Weighted clusters for the spin-1/2 Heisenberg model on a modulated square lattice, J = (0.5, −0.3, 0.3, 1)

Spins 1/2 sit on an infinite square lattice with a periodic pattern of couplings. Its 2D cell has three sites (A1, A2, B), and B(−1,1) is B shifted by (−1,1) cells. Each cell's six bonds form four symmetry classes:
class 1, J₁ = 0.5: A1–A2 (making dimers)
class 2, J₂ = −0.3: A1–B(−1,1), A2–B(1,0) (making three-site paths)
class 3, J₃ = 0.3: A1–B(0,1), A2–B (making three-site paths)
class 4, J₄ = 1: A1–A2(−1,0) (making dimers)
H = Σ J Sᵢ·Sⱼ counts each bond once, with ħ = 1. Bound the ground-state energy per site, e.

Bounds are rounded outwards (lower ones down, upper ones up). Unless stated otherwise, gaps and percentages come from the printed numbers.

Let c₁, c₂, c₃, c₄ be the means of ⟨S·S⟩ over each class. Then e = (1/6)c₁ − 0.2 c₂ + 0.2 c₃ + (1/3)c₄. Adding angular momenta shows −c₂ ≥ −1/4 on a bond, c₁ + c₄ ≥ −1 on a two-arm star (A1, A2, A2(−1,0)), c₃ + c₄ ≥ −1 on a two-arm star (A1, A2(−1,0), B(0,1)) and c₁ + c₃ + c₄ ≥ −5/4 on a three-arm star (A1, A2, A2(−1,0), B(0,1)). Multiplying by 0.2, 2/15, 1/6 and 1/30 and summing gives e ≥ −0.3917.

Any state bounds e from above. These repeat a unit along the given cell vectors, perhaps with commuting or disjoint gates on top, so that interval arithmetic can evaluate them on the infinite lattice.
optimized unit | repeated by | e ≤
24 unentangled spins | (4,0) (1,−2) | −0.1631
twelve spins with 24 commuting gates exp(−iθSᶻSᶻ), one a bond, in local axes | (4,−1) (0,1) | −0.2756
one 12-site cluster | (4,−1) (0,1) | −0.2797
one 12-site cluster joined by one 4-site, two 3-site and one 2-site gate | (4,−1) (0,1) | −0.2848

For Anderson's cluster bound, spread one cell's total couplings, 0.5 for c₁, −0.6 for c₂, 0.6 for c₃ and 1 for c₄, over the matching terms in a cluster, to make an operator W. Averaged over its symmetry copies, ⟨W⟩ = 3e in the ground state, so e ≥ λ/3 for its lowest eigenvalue λ. The weights can be tuned, and other terms added with weights that cancel over equivalent places, since neither changes that average. These are five of 46 clusters tried with tuned weights, each the best trade-off of bound and simplicity in its size range, except V, picked as a weaker contrast:
I, a class-1 bond with four of its six neighbours: A1, A2, A1(1,0), A2(−1,0), B, B(0,1)
II, a class-1 bond with four of its six neighbours and two further sites: A1, A2, A1(1,0), A2(−1,0), B, B(0,1), B(−1,0), B(1,1)
III, a class-1 bond with its six neighbours and two further sites: A1, A2, A1(1,0), A2(−1,0), B, B(0,1), B(1,0), B(−1,1), B(−1,0), B(1,1)
IV, a class-1 bond with its six neighbours and four further sites: A1, A2, A1(1,0), A2(−1,0), B, B(0,1), B(1,0), B(−1,1), A1(−1,0), A2(1,0), B(−1,0), B(1,1)
V, B with its four neighbours and eight further sites: B, A2(−1,0), A1(1,−1), A2, A1(0,−1), A1, A2(0,−1), B(1,0), B(−1,0), A1(−1,0), A2(1,−1), A2(−2,0), A1(2,−1)

The table has certified lower bounds on e, with the number of free weights in brackets. The gap is from a row's best bound to the best trial state's energy, relative to that energy's magnitude, 0.2848.
cluster | sites | bonds by class | equal weights | tuned weights | added pair terms | added four-site terms | gap | seconds
I | 6 | 1+2+2+2 | −0.3025 | none free | none free | none free | 6.2% | <0.1
II | 8 | 1+2+4+2 | −0.3059 | −0.3006 (1) | −0.3005 (2) | none free | 5.5% | 0.2
III | 10 | 1+4+4+2 | −0.3069 | −0.2986 (2) | −0.2985 (6) | −0.2983 (24) | 4.7% | 0.5
IV | 12 | 3+4+6+2 | −0.3209 | −0.2954 (4) | −0.2930 (12) | not run | 2.9% | 0.9
V | 13 | 4+6+4+4 | −0.3348 | −0.3058 (5) | −0.3034 (13) | not run | 6.5% | 2
On IV, tuned weights close 71% of the gap from −0.3209 and added pair terms 6.6%. The 12 sites of IV beat the 13 of V by 0.0104.

Number the sites of IV from 1 to 12. Each row's terms share its weight evenly.
for | terms | equal weight | mean in a ground state of that W | tuned weight
c₁ | 1–2 | 1/6 | −0.011 | 0.362
c₁ | 3–10, 4–9 | 1/3 | −0.032 | 0.138
c₂ | 1–8, 2–7 | −0.3 | −0.009 | −0.222
c₂ | 3–6, 4–5 | −0.3 | 0.128 | −0.378
c₃ | 1–6, 2–5 | 0.2 | −0.166 | 0.34
c₃ | 3–12, 4–11 | 0.2 | −0.197 | 0.228
c₃ | 7–10, 8–9 | 0.2 | −0.742 | 0.032
c₄ | 1–4, 2–3 | 1 | −0.694 | 1
Equal weights let c₃ be −0.742 on 7–10 but −0.166 on the equivalent 1–6. Tuning gives these two terms the weights 0.016 and 0.17, and both means become −0.235 in a mixture of the tuned W's lowest states. For total Sᶻ = 0, 1, 2, 3, 4, W's lowest levels are −0.8861, −0.8861, −0.8844, −0.8505, −0.8072, and no other sector goes below the least of them. With these rounded weights, interval Cholesky factorization proves W ≥ −0.8861, so e ≥ −0.2954.

That optimum still tells apart operators that the lattice makes equivalent. Added terms equalize the sets (a) and (b) in turn, each the best of up to four tried, using three of the eight further free weights.
set | added terms | mean just before its turn | weight
(a) | S·S on 1–5, 2–6 | −0.103 | −0.029
(a) | S·S on 3–7, 4–8 | −0.102 | −0.011
(a) | S·S on 9–11, 10–12 | 0.099 | 0.04
(b) | S·S on 1–12, 2–11 | 0.029 | 0.025
(b) | S·S on 5–10, 6–9 | −0.115 | −0.025
The eight earlier weights are now 0.276, 0.224, −0.214, −0.386, 0.31, 0.265, 0.025, 1. With this rounding, W ≥ −0.8793, so e ≥ −0.2931, a gain of 0.0023. With unrounded weights, the two steps bring 81% and 19% of the gain. The table's −0.2930 comes from a separate certificate, with all twelve free weights tuned to seven decimals.

The best lower bound is the table's entry for IV with added pair terms, whose certificate isn't printed. So −0.2930 ≤ e ≤ −0.2848, which is 0.1217 to 0.1299 below the unentangled state's −0.1631. Diagonalizing 18 sites with periods (3,0) (1,−2) gives an uncertified −0.2898.
uncertified mean | optimum of cluster IV | best trial state | difference × coefficient in e
c₁ | −0.0422 | −0.0226 | 0.0033
c₂ | 0.1066 | 0.0985 | 0.0016
c₃ | −0.2276 | −0.1729 | 0.0109
c₄ | −0.6573 | −0.6804 | −0.0077
The last column adds up to 0.0081, which differs from cluster IV's gap of 0.0082 owing to rounding.

Retuning cluster IV, without added terms, at other values of J₃ gives these bounds, beside its uncertified means:
J₃ | e ≥ | c₁ | c₂ | c₃ | c₄
−0.3 | −0.3154 | −0.25 | 0.20 | 0.20 | −0.59
−0.1 | −0.2908 | −0.22 | 0.18 | 0.17 | −0.63
0.1 | −0.2766 | −0.14 | 0.12 | −0.04 | −0.68
0.5 | −0.3436 | −0.06 | 0.06 | −0.48 | −0.49
0.7 | −0.4173 | −0.06 | 0.04 | −0.61 | −0.35
1.1 | −0.5925 | −0.06 | 0.03 | −0.69 | −0.21
Used as a trial state at another J₃, the original ground state has energy e + ((2/3)c₃)(J₃ − 0.3), which can't be below that row's bound. Since e ≤ −0.2848, J₃ = 0.5 gives c₃ ≥ (−0.3436 + 0.2848)/(2/15) ≥ −0.441 and J₃ = 0.1 gives c₃ ≤ (−0.2766 + 0.2848)/(−2/15) ≤ −0.061.